5 particles with the Riesz repulsion 1/r⁶ in a periodic 2D cell

5 identical classical particles lie in a periodic cell of area 5, which is a 1 : √3 rectangle. They and their images interact by v(r) = 1/r⁶. Enclose e₀, the least value of the energy per particle e.

Bounds, including those on the frustration, are rounded outwards (lower ones down, upper ones up). Gaps come from the printed bounds.

The edges are 1.699, 2.943, and the wave exp(2πik·x) with indices (n₁ n₂) has k² = q/8.66, where q = 3n₁² + n₂². Take Ewald's split v = s + w with s = ∫ exp(−τr²) τ² dτ/Γ(3) over τ > π, and let a hat denote the Fourier transform. Then e = b + ½ Σ s(r) + ½ Σ m ŵ(k). The first sum is over a particle's partners and images, averaged over particles, and the second over k ≠ 0, with m = |Σ exp(2πik·x)|²/25. The constant is b = [ŵ(0) − w(0)]/2 = 1.2919. Both sums are nonnegative, so e₀ ≥ 1.29.

A Bravais lattice fits if its reciprocal basis has integer indices with determinant ±5. The best found are:
basis | q | first three r (partners) | ½ Σ s | ½ Σ m ŵ | e, at most
(1 2) (1 −3) | 7, 12 | 0.899 (2), 1.177 (2), 1.225 (2) | 1.1274 | 0.2884 | 2.708
(1 1) (1 −4) | 4, 19 | 0.68 (2), 1.359 (2), 1.481 (2) | 8.348 | 0.945 | 10.59
(1 0) (0 5) | 3, 25 | 0.589 (2), 1.177 (2), 1.699 (2) | 21.79 | 1.54 | 24.7
(0 1) (5 0) | 1, 75 | 0.34 (2), 0.68 (2), 1.019 (2) | 654 | 5 | 661
The best of 304 numerical descents is lower by 0.007. Its fractional coordinates are about (0 0), (0.13 0.63), (0.26 0.27), (0.54 0.84), (0.72 0.43). A particle's nearest partners average 1.2 at 0.91, 0.8 at 0.93, 0.8 at 1.04, 0.8 at 1.10, 0.8 at 1.17 and 0.4 at 1.25, and its verified energy gives e₀ ≤ 2.701.

Following Delsarte and Yudin, move a function g(x) = Σ g_k cos(2πk·x)/5 from the first sum to the second. Both stay nonnegative if g lies below s summed over images and g_k ≥ −ŵ(k), and the bound rises by [g₀ − g(0)]/2. Linear programs find g, and Taylor bounds on boxes prove the inequality. Gaps are relative to the 1.41 between b and the upper bound. Unused waves have g_k = 0, so their ½ Σ m ŵ is dropped, which is listed for the best trial on the same scale. The relaxed (dual) optimum can give an unused wave an impossible m ≤ −0.002, and the first with k² < 5.5 is named.
q up to | waves | lower bound | gap | dropped | violated | seconds
1 | 2 | 1.50 | 85% | 22% | m(1 0) = −0.58 | 0.2
4 | 10 | 2.003 | 50% | 17% | m(1 4) = −0.30 | 0.2
9 | 16 | 2.164 | 38% | 3.9% | m(1 4) = −0.30 | 0.05
19 | 36 | 2.281 | 30% | under 0.1% | m(2 3) = −0.16 | 0.2
28 | 56 | 2.295 | 29% | under 0.1% | m(3 4) = −0.068 | 0.2
43 | 78 | no gain | – | under 0.1% | – | 0.07
So 2.295 ≤ e₀ ≤ 2.701.

Some waves of the best certificate, with m averaged over those related by symmetry (uncertified; 0 means zero within the solvers' tolerance):
indices | number | q | k | ŵ | ŵ + g_k | m, relaxed | m, trial
(0 1) | 2 | 1 | 0.340 | 4.22 | 6.97 | 0 | 0.0019
(1 0) | 2 | 3 | 0.589 | 1.51 | 2.15 | 0 | 0.018
(0 2) | 2 | 4 | 0.680 | 0.937 | 1.32 | 0 | 0.035
(1 1) | 4 | 4 | 0.680 | 0.937 | 1.12 | 0 | 0.0061
(1 2) | 4 | 7 | 0.899 | 0.241 | 0 | 0.35 | 0.37
(0 3) | 2 | 9 | 1.019 | 0.101 | 0 | 0.088 | 0.054
(1 3) | 4 | 12 | 1.177 | 0.0285 | 0 | 0.71 | 0.55
(2 0) | 2 | 12 | 1.177 | 0.0285 | 0 | 0.74 | 0.13
(2 1) | 4 | 13 | 1.225 | 0.0188 | 0 | 0.18 | 0.48
Over all waves, and from unrounded values, the trial's ½ Σ (ŵ + g_k) m is 36% of the gap, with 11% from (0 2), and its pairs' s − g is the rest.

The infinite triangular crystal has e = 2.0706. This cell provably frustrates it, by between 0.22 and 0.64 per particle.